Freezing one spin at a time: a lower bound for a seven-site cluster with 11 bonds in the attractive Hubbard model

The seven sites have one orbital each, and the 11 bonds are 1–2–…–7, 1–4, 1–5, 2–6, 2–7 and 3–5. The Hamiltonian is H = −t Σ hᵢⱼ + Σ εᵢnᵢ + U Σ nᵢ↑nᵢ↓, where hᵢⱼ = Σσ (c†ᵢσ cⱼσ + h.c.) hops along a bond. Here t = −1 and U = −4, so energies are in units of |t|. The site energy εᵢ is 3 on site 5, and 0 elsewhere.

We bound E₀, the lowest energy of this finite lattice model with six electrons, from below using only 7×7 matrices.

Bounds are rounded outwards (lower ones down, upper ones up), unless marked “about”. Gaps and percentages come from the printed numbers.

The one-electron levels are −2.304, −1.160, −0.661, 0, 0.827, 1.846 and 4.452, so six free electrons close a shell below a gap of 0.661. Minimizing the one-body part and the interaction separately gives about −20.25. From above, the best determinant found gives −15.413 and a Lanczos vector of spin 0 over 1225 determinants gives E₀ ≤ −16.199, a correlation energy of 0.786.

Every multiplet has a state with three electrons of each spin. Write H = H↑ + H↓, where H↑ has the up spins' one-body terms and half of the interaction. The down electrons don't move in H↑ (a Falicov–Kimball model), so its minimum is found by freezing them on three sites, lowering those by 2, and filling the lowest three levels. H↓ has the same minimum. There are 35 patterns, in 25 symmetry classes, and all were bounded in interval arithmetic in <0.01 s. These are the lowest eight and the highest two. A bond is cut if just one of its ends holds a frozen electron.

frozen on | equivalent patterns | bonds cut | moving electrons there | energy ≥
{2, 4, 7} | 1 | 7 | 2.38 | −8.3644
{2, 4, 6} | 1 | 8 | 2.41 | −8.3579
{4, 6, 7} | 1 | 6 | 2.30 | −8.3098
{1, 3, 6} | 1 | 9 | 2.55 | −8.0887
{1, 6, 7} | 2 | 6 | 2.40 | −8.0450
{1, 3, 7} | 1 | 8 | 2.55 | −8.0009
{1, 2, 6} | 2 | 6 | 2.42 | −7.9870
{2, 6, 7} | 1 | 3 | 2.06 | −7.9590
{1, 2, 5} | 2 | 7 | 1.81 | −6.7957
{1, 4, 5} | 2 | 4 | 1.78 | −6.7627

With {2, 4, 7} frozen, the filled levels are −3.579, −2.565 and −2.220, and the next is 0.000. Before rounding, the filled levels add up to the table's first energy, so E₀ ≥ 2×(−8.3644) = −16.7288. That closes 87% of the distance from −20.25 to the upper bound and leaves 67% of the correlation energy.

Nothing yet makes the frozen and the moving electrons share one density, as the two spins do at Sᶻ = 0 in any multiplet. Adding Σ wᵢ(nᵢ↑ − nᵢ↓) to H↑ and subtracting it from H↓ leaves H unchanged, and keeps the halves mirror images. A moving electron now pays wᵢ and a frozen one −wᵢ. The table gives mean densities per spin and site for the pattern above, each rounded on its own, and tuned values of w, with w₁ = 0.

equivalent sites | frozen | moving | trial state | w
1, 3 | 0 | 0.14 | 0.18 | 0
2 | 1 | 0.70 | 0.61 | −0.32
4 | 1 | 0.86 | 0.75 | −0.62
5 | 0 | 0.05 | 0.04 | 0.72
6 | 0 | 0.30 | 0.61 | −0.2
7 | 1 | 0.82 | 0.62 | −0.19

lowest patterns now | bonds cut | filled levels' sum ≥ | Σw over the pattern | energy ≥
{1, 3, 6} | 9 | −8.3940 | −0.2 | −8.1940
{2, 4, 6} | 8 | −9.3331 | −1.14 | −8.1931
{2, 4, 7} | 7 | −9.3216 | −1.13 | −8.1916
{4, 6, 7} | 6 | −9.2001 | −1.01 | −8.1901
{4, 5, 7} | 7 | −8.2769 | −0.09 | −8.1869
{1, 6, 7} | 6 | −8.5659 | −0.39 | −8.1759

So E₀ ≥ 2×(−8.1940) = −16.3880, and the gap shrinks by 64%, to 24% of the correlation energy. For other U and electron numbers N the same steps give:

U | N | a lowest pattern at w = 0 | bonds cut | E₀ ≥ | with tuned w | E₀ ≤ (determinant)
0.5 | 6 | {1, 3, 5} | 6 | −7.970 | −7.484 | −7.456
2 | 6 | {1, 3, 5} | 6 | −7.259 | −5.963 | −5.280
4 | 6 | {1, 3, 5} | 6 | −6.565 | −4.868 | −3.643
8 | 6 | {1, 3, 5} | 6 | −5.742 | −3.669 | −2.321
16 | 6 | {1, 3, 5} | 6 | −5.037 | −2.916 | −1.748
−4 | 2 | {2} | 4 | −6.618 | −6.270 | −5.861
−4 | 4 | {2, 6} | 5 | −11.757 | −11.514 | −10.695
−4 | 8 | {1, 3, 6, 7} | 9 | −20.649 | −20.337 | −19.414
−4 | 10 | {1, 3, 4, 6, 7} | 8 | −24.181 | −23.539 | −23.157
−4 | 12 | {1, 2, 3, 4, 6, 7} | 4 | −25.820 | −25.378 | −25.335